The saturation field of the two-orbital Kanamori model on the tetragonal lattice

Spin-½ electrons move on an infinite three-dimensional lattice. Each site i also has a second orbital, labelled i′. The bond vectors, in the lattice basis, are of two types:
  α (in the layers): (1,0,0), (0,1,0), with t = 1, t′ = 1
  β (between layers): (0,0,1), with t = 0.5, t′ = 0.5
Each site has six bonds.

  H = Σ_bonds [−t T_ij − t′ T_i′j′] + Σ_sites [(U/2) q_i² + (U₂/2) q_i′² + U′ q_i q_i′ − J_H(2 S_i·S_i′ + (1/2) q_i q_i′ − P_ii′)],

with T_ij = Σ_σ (c†_iσ c_jσ + h.c.), q_i = n_i − 1, S_i the spin at i and P_ij = c†_i↑ c†_i↓ c_j↓ c_j↑ + h.c. Here U = 2, U₂ = 2, U′ = 1 and J_H = 0.5. There are n = 2 electrons per site. A field adds −ω times the total Sᶻ. What is the least ω = ω_c at which the state with all spins up is a ground state?

Bounds are rounded outwards (lower ones down, upper ones up), and Lanczos's values of Δ up. Percentages come from the printed bounds.

A lower bound on ω_c. The polarized state cannot hop, and is an eigenstate of H with energy −0.25 per site. If one flipped spin changes H by Δ, a dilute gas of them wins for ω < −Δ. Apply S⁻_i + S⁻_i′, summed over the cells R with phase exp(ik·R) at k = (π, π, π). Lanczos's recursion from this state has the diagonal elements 0, 2.5, 2.5, 2.5, 2.5 and squared couplings 18, 25, 1843/75, ≈25.783. Numbers marked ≈ are rounded from exact fractions, which the later steps use. Two vectors give Δ = 1.25 − √(1.5625 + 18) ≤ −3.1729, and further ones −4.7446, −5.6168 and −6.1667.
A larger basis has every configuration, up to translation, that H reaches in a few steps from a flip within one site. With 100 of them, the lowest Δ is about 0.000 at k = (0, 0, 0), −0.371 at (0, 0, π/2), −0.694 at (0, 0, π), −2.127 at (0, π, 0), −2.886 at (0, π, π), −4.240 at (π, π, 0) and −4.757 at (π, π, π). At k = (π, π, π) the proved bounds are:
steps | configurations | ω_c is at least
1 | 28 | 3.1729
2 | 100 | 4.7571
3 | 252 | 5.6874
4 | 516 | 6.2424
The flip can also fall apart. A hole at k = (π, π, π) changes H by at most −3.7500, and a distant down electron at k = (0, 0, 0) by at most −3.7500, so ω_c ≥ 7.5, which is better.

An upper bound. Spread the terms of one cell of H − ωSᶻ over equivalent places in a cluster operator h, or in several (I, II, …). The whole is then a positive sum of symmetric copies of these, so if all spins up is lowest in each, it is an exact ground state. The table has the least ω for which this was proved, with each type of term's total shared equally and with the shares optimized. In equal sharing, each of several clusters counts once for every symmetric copy that it has per cell. Sites are named by position, so 100 is the site at (1,0,0).
row | sites | bonds | equal weights | optimized | excess over 7.5 | seconds
(a) | 000 010; 000 001 | 1α; 1β | 10.815 | 8.828 | 18% | 0.2
(b) | 000 001 010 | 1α 1β | 11.123 | 8.431 | 12% | 0.7
(c) | 000 001 010 011 | 2α 2β | 8.280 | 8.280 | 10% | 8
(d) | 000 001 010 100 | 2α 1β | 10.471 | 8.224 | 9.7% | 19

Row (a), with sites numbered from 1 as listed, has bonds α 12 in I and β 12 in II. At ω = 8.83, take
  h on I = −2 T_12 − 2 T_1′2′ + 0.491(P_11′ + P_22′)/2 − 0.808(S_1·S_1′ + S_2·S_2′)/2 + 0.798(q_1² + q_2²)/2 + 0.798(q_1′² + q_2′²)/2 + 0.745(q_1 q_1′ + q_2 q_2′)/2 − 7.064(Sᶻ_1 + Sᶻ_2)/2 − 7.064(Sᶻ_1′ + Sᶻ_2′)/2.
  h on II = −0.5 T_12 − 0.5 T_1′2′ + 0.009(P_11′ + P_22′)/2 − 0.192(S_1·S_1′ + S_2·S_2′)/2 + 0.202(q_1² + q_2²)/2 + 0.202(q_1′² + q_2′²)/2 + 0.005(q_1 q_1′ + q_2 q_2′)/2 − 1.766(Sᶻ_1 + Sᶻ_2)/2 − 1.766(Sᶻ_1′ + Sᶻ_2′)/2.
All spins up has −7.266 and −1.814. With Sᶻ lower by ½, 1, 3/2, … the lowest levels exceed that by about 0.27, 0.0009, 0.27, 0.003, 3.80, 7.06, 10.86, 14.13 on I; 0.07, 0.0002, 0.07, 0.005, 0.95, 1.77, 2.72, 3.53 on II. So ω_c ≤ 8.83. The table's 8.828 has a separate certificate, not shown, with less rounded coefficients.

Row (b) has bonds α 13, β 12. At ω = 8.44, take
  h = −2 T_13 − 2 T_1′3′ − 0.5 T_12 − 0.5 T_1′2′ + 0.354 P_11′ − 0.028 P_22′ + 0.174 P_33′ − 0.624 S_1·S_1′ + 0.038 S_2·S_2′ − 0.414 S_3·S_3′ + 0.701 q_1² − 0.191 q_2² + 0.49 q_3² + 0.701 q_1′² − 0.191 q_2′² + 0.49 q_3′² + 0.517 q_1 q_1′ − 0.025 q_2 q_2′ + 0.258 q_3 q_3′ − 4.219 Sᶻ_1 − 0.846 Sᶻ_2 − 3.375 Sᶻ_3 − 4.219 Sᶻ_1′ − 0.846 Sᶻ_2′ − 3.375 Sᶻ_3′.
All spins up has −8.69. The levels exceed that by about 0.01, 0.003, 0.04, 0.01, 0.51, 0.99, 1.69, 2.39, 6.41, 9.63, 13.65, 16.88. So ω_c ≤ 8.44. The table's 8.431 has a separate certificate.

Row (c) has bonds α 13 24, β 12 34. At ω = 8.28, take
  h = −2(T_13 + T_24)/2 − 2(T_1′3′ + T_2′4′)/2 − 0.5(T_12 + T_34)/2 − 0.5(T_1′2′ + T_3′4′)/2 + 0.5(P_11′ + P_22′ + P_33′ + P_44′)/4 − (S_1·S_1′ + S_2·S_2′ + S_3·S_3′ + S_4·S_4′)/4 + (q_1² + q_2² + q_3² + q_4²)/4 + (q_1′² + q_2′² + q_3′² + q_4′²)/4 + 0.75(q_1 q_1′ + q_2 q_2′ + q_3 q_3′ + q_4 q_4′)/4 − 8.28(Sᶻ_1 + Sᶻ_2 + Sᶻ_3 + Sᶻ_4)/4 − 8.28(Sᶻ_1′ + Sᶻ_2′ + Sᶻ_3′ + Sᶻ_4′)/4.
All spins up has −8.53. The levels exceed that by about 0.10, 0.0002, 0.10, 0.01, 0.46, 0.72, 1.18, 1.44, 3.25, 4.86, 6.67, 8.29, 10.45, 12.42, 14.59, 16.56. So ω_c ≤ 8.28.

Row (d) has bonds α 13 14, β 12. At ω = 8.23, take
  h = −2(T_13 + T_14)/2 − 2(T_1′3′ + T_1′4′)/2 − 0.5 T_12 − 0.5 T_1′2′ + 0.157 P_11′ + 0.102 P_22′ + 0.241(P_33′ + P_44′)/2 − 0.488 S_1·S_1′ − 0.116 S_2·S_2′ − 0.396(S_3·S_3′ + S_4·S_4′)/2 + 0.683 q_1² + 0.011 q_2² + 0.306(q_3² + q_4²)/2 + 0.683 q_1′² + 0.011 q_2′² + 0.306(q_3′² + q_4′²)/2 + 0.242 q_1 q_1′ + 0.149 q_2 q_2′ + 0.359(q_3 q_3′ + q_4 q_4′)/2 − 4.113 Sᶻ_1 − 0.805 Sᶻ_2 − 3.312(Sᶻ_3 + Sᶻ_4)/2 − 4.113 Sᶻ_1′ − 0.805 Sᶻ_2′ − 3.312(Sᶻ_3′ + Sᶻ_4′)/2.
All spins up has −8.48. The levels exceed that by about 0.08, 0.002, 0.08, 0.004, 0.51, 0.84, 1.47, 1.92, 2.81, 3.48, 4.37, 5.05, 8.31, 10.75, 14.00, 16.46. So ω_c ≤ 8.23. The table's 8.224 has a separate certificate.

Row (d) is best, and equal weights reach only 8.28. Result: 7.5 ≤ ω_c ≤ 8.224. So no larger complex can lie more than 0.724 per flip below the best of the trial states. The upper bound comes from the separate certificate for row (d).